Stretching zero-point energy of 1,1-dichloro-1,2,2,2-tetrafluoroethane

Consider the 7 bonds of 1,1-dichloro-1,2,2,2-tetrafluoroethane (SMILES FC(F)(F)C(F)(Cl)Cl), leaving out all other motion: 1 and 2 are C–Cl (1.780 Å, a = 1.72 Å⁻¹); 3 is C–C (1.559 Å, a = 1.78 Å⁻¹); 4 and 5 are C–F (1.332 Å, a = 2.11 Å⁻¹); 6 is C–F (1.329 Å, a = 2.11 Å⁻¹); 7 is C–F (1.341 Å, a = 2.13 Å⁻¹). With Δrᵢ a bond's extension and aᵢ its Morse parameter, let xᵢ = aᵢΔrᵢ ∈ ℝ, pᵢ = −i∂/∂xᵢ and yᵢ = 1 − exp(−xᵢ). Wilson's kinetic matrix and B3LYP/def2-SVP force constants, rounded and without couplings under 0.4%, give symmetric matrices g and f. In cm⁻¹, H = p·gp + y·fy, with

p·gp = 5.58(p₁² + p₂²) + 8.9p₃² + 10.2(p₄² + p₅² + p₆²) + 10.4p₇² − 3p₁p₂ − 2.9(p₁p₃ + p₂p₃) − 3.4(p₁p₇ + p₂p₇) − 3.5(p₃p₄ + p₃p₅) − 3.8p₃p₆ − 3.2p₃p₇ − 4p₄p₅ − 4.1(p₄p₆ + p₅p₆),
y·fy = 27400(y₁² + y₂²) + 33000y₃² + 37500(y₄² + y₅²) + 38200y₆² + 34800y₇² + 7800y₁y₂ + 3200(y₁y₃ + y₂y₃) + 590(y₁y₄ + y₂y₅) + 680(y₁y₅ + y₂y₄) + 770(y₁y₆ + y₂y₆) + 8500(y₁y₇ + y₂y₇) + 4200(y₃y₄ + y₃y₅) + 4300y₃y₆ + 3900y₃y₇ + 9600y₄y₅ + 9500(y₄y₆ + y₅y₆) + 790(y₄y₇ + y₅y₇) + 640y₆y₇.

Bound its lowest eigenvalue E. All claims are about this model, not about experiment.

Bounds, including any figure marked "at least", are rounded outwards (lower ones down, upper ones up); within lower bounds, ε (even if exact) and d·η/2 are rounded up. The percentages below come from the printed numbers.

Uncoupled, each bond would be a Morse oscillator with energy √(gᵢᵢfᵢᵢ) − gᵢᵢ/4, in all 2·389.619 + 539.716 + 2·615.916 + 621.662 + 598.998 = 3771.446. Since |2gᵢⱼpᵢpⱼ| ≤ ε(gᵢᵢpᵢ² + gⱼⱼpⱼ²) for ε = |gᵢⱼ|/√(gᵢᵢgⱼⱼ), and likewise for f, paying for the cross terms leaves the shares (0.301, 0.301, −0.147, 0.418, 0.418, 0.398, 0.385) of the gᵢᵢ and (0.632, 0.632, 0.653, 0.653, 0.653, 0.654, 0.635) of the fᵢᵢ. With a share that is negative, this way of separating the bonds gives no useful bound.

Completing a square with any vector field F(x) gives p·gp ≥ div F − F·g⁻¹F. Take F = N(y − η) for a matrix N with diagonal d, so that div F = Σdᵢ(1 − yᵢ), and put η = f⁻¹d/2. What remains is a quadratic form, and

E ≥ tr N − d·η/2 whenever f − Nᵀg⁻¹N ⪰ 0.

For N = diag(218.1, 218.1, 226, 430.5, 430.5, 426.8, 405.7) that matrix has the pivots 15200, 15100, 22400, 13100, 11600, 8900, 6.31, and E ≥ 2355.7 − 4.62. The choice N = √(gf) makes the matrix vanish. Its trace is half the sum of the harmonic frequencies 544.0, 815.8, 891.5, 1163.4, 1255.5, 1263.2, 1278.2, which before their rounding is at least 3605.82. It has d = (362.91, 362.91, 507.47, 594.61, 594.61, 599.56, 583.74) and η = (0.00439, 0.00439, 0.00572, 0.00595, 0.00595, 0.00590, 0.00681), whose unrounded values give d·η/2 ≤ 10.34.

From above, take the product of exp(−bᵢ(1 − mᵢ)xᵢ + bᵢyᵢ), with b = (70.07, 70.07, 60.89, 60.63, 60.63, 61.2, 57.85) and means ⟨y⟩ = m = (0.00479, 0.00479, 0.00615, 0.00618, 0.00618, 0.00613, 0.00693). Its energy is 1881.96 (kinetic) + 1882.03 (variances) + 11.36 (m·fm). Ritz's method multiplies it by polynomials in y. Each distance below is to the best opposite bound, 3595.48 or 3596.28, relative to the anharmonic correction 10.34.

method | bound | distance | time
N diagonal | ≥ 2351.08 | 12000% | 30 ms
N on bonds that meet (31 entries) | ≥ 3575.6 | 200% | 40 ms
N full (49 entries) | ≥ 3595.48 | 7.7% | 20 ms
degree 0 (1 function) | ≤ 3775.4 | 1740% | 80 ms
degree 2 (36 functions) | ≤ 3624.7 | 283% | 60 ms
degree 4 (330 functions) | ≤ 3601.3 | 56% | 90 ms
degree 6 (1716 functions) | ≤ 3597.1 | 16% | 100 ms
degree 8 (6435 functions) | ≤ 3596.28 | 7.7% | 400 ms

So 3595.48 ≤ E ≤ 3596.28 for 1,1-dichloro-1,2,2,2-tetrafluoroethane, and the uncoupled value is too high by at least 170.

Forcing some entries of N to zero, and maximizing its trace again, shows what the 5 kinds of pair with the largest |NᵢⱼNⱼᵢ| are worth; the loss is the fall in the lower bound. Couplings are relative to the geometric mean of the diagonal, and the correlation of the y's is the Ritz state's.

pairs | bonds | in g | in f | correlation | loss
(3,6) | C–C, C–F | −0.199 | 0.061 | −0.133 | 93
(3,4) (3,5) | C–C, C–F | −0.184 | 0.060 | −0.124 | 130
(1,3) (2,3) | C–Cl, C–C | −0.206 | 0.053 | −0.137 | 140
(1,2) | C–Cl, C–Cl | −0.269 | 0.142 | −0.217 | 78
(3,7) | C–C, C–F | −0.166 | 0.058 | −0.110 | 67

Gaps and ratios use the printed bounds unless stated. Intermediate decimals and uncertified values are each rounded from full precision. The final lower bound is that of the full N, kept to eight decimals.